Bound states of a tree with six attractive vertices and two leads

The wires are AB, AD, BC, CE, GH, GJ, HI of length 1; EF, EG, JK of length 2. Half-infinite leads start at G and H. A continuous ψ has the energy ∫ψ′² + Σαψ(vertex)², with α = −1 at A, B, D, G, I and J; α = 0 at F; α = 2 at C, E, H and K. Count the levels λ = −κ² below the continuum, and bound them.

Bounds on λ and κ are rounded outwards (lower ones down, upper ones up), and for the supersolution κ coth κℓ is rounded down and κ/sinh κℓ up. Percentages and factors come from the printed bounds, and are rounded up.

For given vertex values, named after the vertices, the least energy is approached with ψ linear on the wires and nearly constant on the leads:

A² + B² + 4C² + 4E² + F²/2 + 3G²/2 + 4H² + J²/2 + 5K²/2 − 2AB − 2AD − 2BC − 2CE − EF − EG − 2GH − 2GJ − 2HI − JK
= (1/2)(F − E)² + (5/2)(K − J/5)² + (2/5)(J − 5G/2)² + (A − B − D)² − (D + B)² + (B − C)² + 3(C − E/3)² + (19/6)(E − 3G/19)² − (41/38)(G + 38H/41)² + (202/41)(H − 41I/202)² − (41/202)I².

With three negative squares, there are exactly three negative levels.

Cutting every wire at its midpoint lowers all levels, and forcing ψ = 0 at a vertex's neighbours raises the lowest. Either way, each attractive vertex is left at the centre of a star, whose κ solves one equation.

vertex | cut star | pinned star
A, B | κ[2 tanh(κ/2)] = 1, κ ≤ 1.044 | unbound: Σ1/ℓ = 2 ≥ 1
D, I | κ[tanh(κ/2)] = 1, κ ≤ 1.544 | unbound: Σ1/ℓ = 1 ≥ 1
G | κ[1 + 2 tanh(κ/2) + tanh(κ)] = 1, κ ≤ 0.509 | unbound: Σ1/ℓ = 5/2 ≥ 1
J | κ[tanh(κ/2) + tanh(κ)] = 1, κ ≤ 0.888 | unbound: Σ1/ℓ = 3/2 ≥ 1

So λ₁ ≥ −2.39. No pinned star binds, though the network does.

For given vertex values, the least energy plus κ²∫ψ² is a quadratic form. Its matrix Q has the diagonal α + κ×(leads) + Σκ coth κℓ and the off-diagonals −κ/sinh κℓ. At κ = 1.19, (κ coth κℓ, κ/sinh κℓ) is (1.432, 0.798) for ℓ = 1; (1.210, 0.223) for ℓ = 2. Rounded down and applied to (27, 13, 3, 50, 1, 1, 1, 1, 2, 1, 1), Q gives

A: 1.864×27 − 0.798×(13 + 50) = 0.054
B: 1.864×13 − 0.798×(27 + 3) = 0.292
C: 4.864×3 − 0.798×(13 + 1) = 3.42
D: 0.432×50 − 0.798×27 = 0.054
E: 5.852×1 − 0.798×3 − 0.223×(1 + 1) = 3.012
F: 1.210×1 − 0.223×1 = 0.987
G: 4.264×1 − 0.223×1 − 0.798×(1 + 1) = 2.445
H: 6.054×1 − 0.798×(1 + 2) = 3.66
I: 0.432×2 − 0.798×1 = 0.066
J: 1.642×1 − 0.798×1 − 0.223×1 = 0.621
K: 3.210×1 − 0.223×1 = 2.987

Such a positive vector with no negative row (a supersolution) makes Q positive semidefinite, so λ₁ ≥ −1.4161. In general Q has one negative pivot for each level below −κ². Take the pivots from A to K.

At κ = 1.185 they are 1.86, 1.52, 4.44, 0.00025, 1.41, 1.17, 4.21, 5.89, 0.321, 1.48, 3.17, and at 1.184 the negative one is D's −0.0013, so −1.4043 ≤ λ₁ ≤ −1.4018.
At κ = 0.744 they are 1.36, 0.741, 3.23, −1.13, 4.61, 0.797, 2.90, 4.81, 0.0047, 0.057, 0.628, and at 0.743 the negative ones are D's −1.1 and J's −0.047, so −0.5536 ≤ λ₂ ≤ −0.5520.
At κ = 0.31 they are 1.06, 0.153, −2.26, 8.84, 3.85, 0.505, 1.87, 3.86, −0.219, 0.087, 0.034, and at 0.309 the negative ones are C's −2.3, I's −0.22 and K's −0.0062, so −0.09610 ≤ λ₃ ≤ −0.09548.

Against those upper bounds, κ² of the deepest cut stars overstates the binding energies by at most 71%, a factor of 4.4 and a factor of 12, and the supersolution, with κ set just above the numerical ground state's, overstates the first by at most 1.1%.